Chiral XY chain with a biquadratic coupling in the potential 1.5(1 − cos x) + 0.8(1 − cos 3x)

An infinite classical chain has planar spins at angles xᵢ, and H = Σ [W(xᵢ₊₁ − xᵢ) + V(xᵢ)], with W(d) = 1 − cos(d − a) + 0.5(1 − cos 2d) and V(x) = 1.5(1 − cos x) + 0.8(1 − cos 3x). Bound the least energy per site, E₀, over all configurations and mean twists, for a = 30°, 75°, 100°, 115°, 140° and 175°.

Bounds are rounded outwards (lower ones down, upper ones up). Gaps come from the printed bounds.

Give the link from x to y the energy W(y − x) + (V(x) + V(y))/2 + u(y) − u(x). For any bounded u the last two terms telescope, so the cheapest link bounds E₀ from below. The symmetry (x, y) → (−y, −x) allows an odd u, so take u = Σ bₘ sin mx, with m = 1 to n. A linear program chooses the bₘ, and interval arithmetic on a refined grid, with a bound on the curvature between its points, proves each minimum. By periodicity only |y − x − a| ≤ π matters.

For a = 30°, the trial state, from a search of periodic ones, has every x = 0°. It gives E₀ ≤ 0.13398, while states with mean steps of 51.4° and 60° lie 1379% and 1613% higher (such comparisons use unrounded energies, and omit rivals with periods over 7 sites, which can lie closer or slightly lower). With u = 0 a cheapest link runs from about −3° to 3°, and changes sin x by 0.10, which a chain cannot do on average. Percentages are relative to the upper bound.

n | bₘ | lower bound | gap
0 | – | 0.1092 | 18%
1 | 0.5 | 0.13397 | 0.0075%

For a = 75°, the trial state has every x = 0°. It gives E₀ ≤ 0.74119, while states with mean steps of 60° and 72° lie 95% and 136% higher. With u = 0 a cheapest link runs from about −6° to 6°, and changes sin x by 0.21.

n | bₘ | lower bound | gap
0 | – | 0.636 | 14%
1 | 1.0 | 0.74104 | 0.020%

For a = 100°, the trial state has every x = 0°. It gives E₀ ≤ 1.17365, while states with mean steps of 60° and 51.4° lie 39% and 89% higher. With u = 0 a cheapest link runs from about −7° to 7°, and changes sin x by 0.24.

n | bₘ | lower bound | gap
0 | – | 1.053 | 10%
1 | 0.8 | 1.16939 | 0.36%
2 | 0.8, 0.1 | 1.17361 | 0.0034%

For a = 115°, the trial state has every x = 0°. It gives E₀ ≤ 1.42262, while states with mean steps of 60° and 72° lie 23% and 32% higher. With u = 0 a cheapest link runs from about −7° to 7°, and changes sin x by 0.24.

n | bₘ | lower bound | gap
0 | – | 1.313 | 7.7%
1 | 0.58 | 1.4084 | 1.0%
2 | 0.628, 0.131 | 1.42258 | 0.0028%

For a = 140°, the trial state has every x = 0°. It gives E₀ ≤ 1.76605, while states with mean steps of 60° and 72° lie 7.7% and 39% higher. With u = 0 a cheapest link runs from about −5° to 5°, and changes sin x by 0.17.

n | bₘ | lower bound | gap
0 | – | 1.7055 | 3.4%
1 | 0.299 | 1.7484 | 1.0%
2 | 0.33, 0.15 | 1.76602 | 0.0017%

For a = 175°, the trial state takes x = −19.8°, 132.6° and repeats 360° further on, a mean step of 180°. It gives E₀ ≤ 1.91413, while states with mean steps of 154.3° and 144° lie 2.5% and 3.5% higher. With u = 0 a cheapest link runs from about −132° to 19°, and changes sin x by 1.1.

n | bₘ | lower bound | gap
0 | – | 1.8727 | 2.2%
1 | 0.038 | 1.91234 | 0.094%

The lower bounds took 2 s.